Effective mass along ∇z from the ground state's density, in an orthorhombic lattice with space group P222

In the infinite continuum, H = −∇² + (∇²√ρ)/√ρ has ground state √ρ, where

ρ = 1 − 0.15 C₁ + 0.25 C₂ + 0.15 C₃ + 0.35 C₄
C₁ = cos x
C₂ = cos y
C₃ = cos z
C₄ = sin x sin y sin z

The coordinates are the phases of the reciprocal basis vectors, in which ∇² = ∂x² + 1.5∂y² + 2∂z². For small k along ∇z the lowest band is φ|k|². Bound φ = m/m*, which is also a mean-field condensate's superfluid fraction at this density.

Bounds are rounded outwards (lower ones down, upper ones up). Percentages come from the printed numbers.

For periodic u, the state √ρ exp(iκ(z + u)) has energy κ²J, where J = ⟨ρ|∇(z + u)|²⟩ is a mean over the cell. The best u is exact to order κ², so φ = min J/2. Subdividing the cell proves 0.44 ≤ ρ ≤ 1.56, so φ ≥ 0.44. By Cauchy–Schwarz, any conserved current also gives a lower bound. A uniform one gives φ ≥ 1/⟨1/ρ⟩ ≥ 0.92, and straight streamlines (Leggett) the mean of each line's harmonic mean, φ ≥ 0.97. At fixed z, ρ averages to 1 + 0.15 cos z, so the best u(z) gives the harmonic mean of that, φ ≤ 0.989.

Any u has a residual r = ∇·ρ∇(z + u), and correcting it would lower J by exactly ⟨r (−∇·ρ∇)⁻¹ r⟩. Replacing ρ there by its extremes puts the minimum between J − R/0.44 and J − R/1.56, where R = ⟨r (−∇²)⁻¹ r⟩. These twelve waves are needed, with −∇²f = tf:

wave | t | mean square
f₁ = sin z | 2 | 1/2
f₂ = sin x sin y cos z | 4.5 | 1/8
f₃ = sin x sin y | 2.5 | 1/4
f₄ = cos x sin z | 3 | 1/4
f₅ = cos y sin z | 3.5 | 1/4
f₆ = sin 2x sin y cos z | 7.5 | 1/8
f₇ = sin 2z | 8 | 1/2
f₈ = sin x sin 2y cos z | 9 | 1/8
f₉ = sin x sin y cos 2z | 10.5 | 1/8
f₁₀ = cos 2x sin 2z | 12 | 1/4
f₁₁ = cos 2y sin 2z | 14 | 1/4
f₁₂ = cos 2x cos 2y sin 2z | 18 | 1/8

∇z·∇C₁ = 0, ∇z·∇C₂ = 0, ∇z·∇C₃ = −2 f₁ and ∇z·∇C₄ = 2 f₂. So u = 0 has r = −0.3 f₁ + 0.7 f₂ and R = 0.3²×(1/2)/2 + 0.7²×(1/8)/4.5 ≈ 0.03611, giving 0.958 ≤ φ ≤ 0.989, which gains nothing from below. Next vary u in f₁ and f₂.

−∇·(C₁∇f₁) = 2 f₄
−∇·(C₂∇f₁) = 2 f₅
−∇·(C₃∇f₁) = 2 f₇
−∇·(C₄∇f₁) = −2 f₉
−∇·(C₁∇f₂) = (11/4) f₆
−∇·(C₂∇f₂) = 3 f₈
−∇·(C₃∇f₂) = (5/4) f₃ + (13/4) f₉
−∇·(C₄∇f₂) = (1/2) f₇ − (3/4) f₁₀ − (7/8) f₁₁ + (9/8) f₁₂

With coefficients c₁ and c₂, J = 2 + 0.3 c₁ − 0.175 c₂ + c₁² + 0.5625 c₂². Near its minimum, u = −0.15 f₁ + 0.16 f₂ has J ≈ 1.96390 and
r = −0.02 f₂ − 0.03 f₃ − 0.045 f₄ + 0.075 f₅ + 0.066 f₆ + 0.017 f₇ − 0.12 f₈ − 0.183 f₉ + 0.042 f₁₀ + 0.049 f₁₁ − 0.063 f₁₂.
Then R ≈ 0.00147 (its largest parts being 27% from f₅, 27% from f₉ and 14% from f₈), so 0.9802 ≤ φ ≤ 0.9815. The best u has the symmetry of ∇z·∇ρ, and all such waves up to a cutoff give:

symmetrized waves in u | J/2 ≤ | φ ≥ | φ ≤ | width/(1 − φ) | time
6 with t ≤ 4.5 | 0.98161 | 0.98068 | 0.98135 | 3.6% | 1 ms
16 with t ≤ 9 | 0.98145 | 0.98084 | 0.98128 | 2.3% | 0.9 ms
37 with t ≤ 16.5 | 0.981178 | 0.981129 | 0.981165 | 0.19% | 1 ms
85 with t ≤ 27 | 0.9811560 | 0.9811517 | 0.9811548 | 0.016% | 2 ms
191 with t ≤ 46.5 | 0.98115385 | 0.98115376 | 0.98115383 | 0.00037% | 4 ms

So 1.01920817 ≤ m*/m ≤ 1.01920825. Second order in ρ − 1 gives 1 − 0.03611/2, which is provably too high, by about 4.2% of 1 − φ. Along ∇x, φ lies in [0.9848, 0.9849], so that direction is lighter. Along ∇y, φ lies in [0.9621, 0.9622], so that direction is heavier.

Changing the modulation gives:

ρ | second order | certified φ
1 − 0.075 C₁ + 0.125 C₂ + 0.075 C₃ + 0.175 C₄ | 0.9955 | [0.9954, 0.9955]
1 + 0.25 C₂ + 0.15 C₃ + 0.35 C₄ | 0.9819 | [0.9813, 0.9814]
1 − 0.15 C₁ + 0.15 C₃ + 0.35 C₄ | 0.9819 | [0.9815, 0.9816]
1 − 0.15 C₁ + 0.25 C₂ + 0.35 C₄ | 0.9932 | [0.9929, 0.9930]
1 − 0.15 C₁ + 0.25 C₂ + 0.15 C₃ | 0.9888 | [0.9883, 0.9884]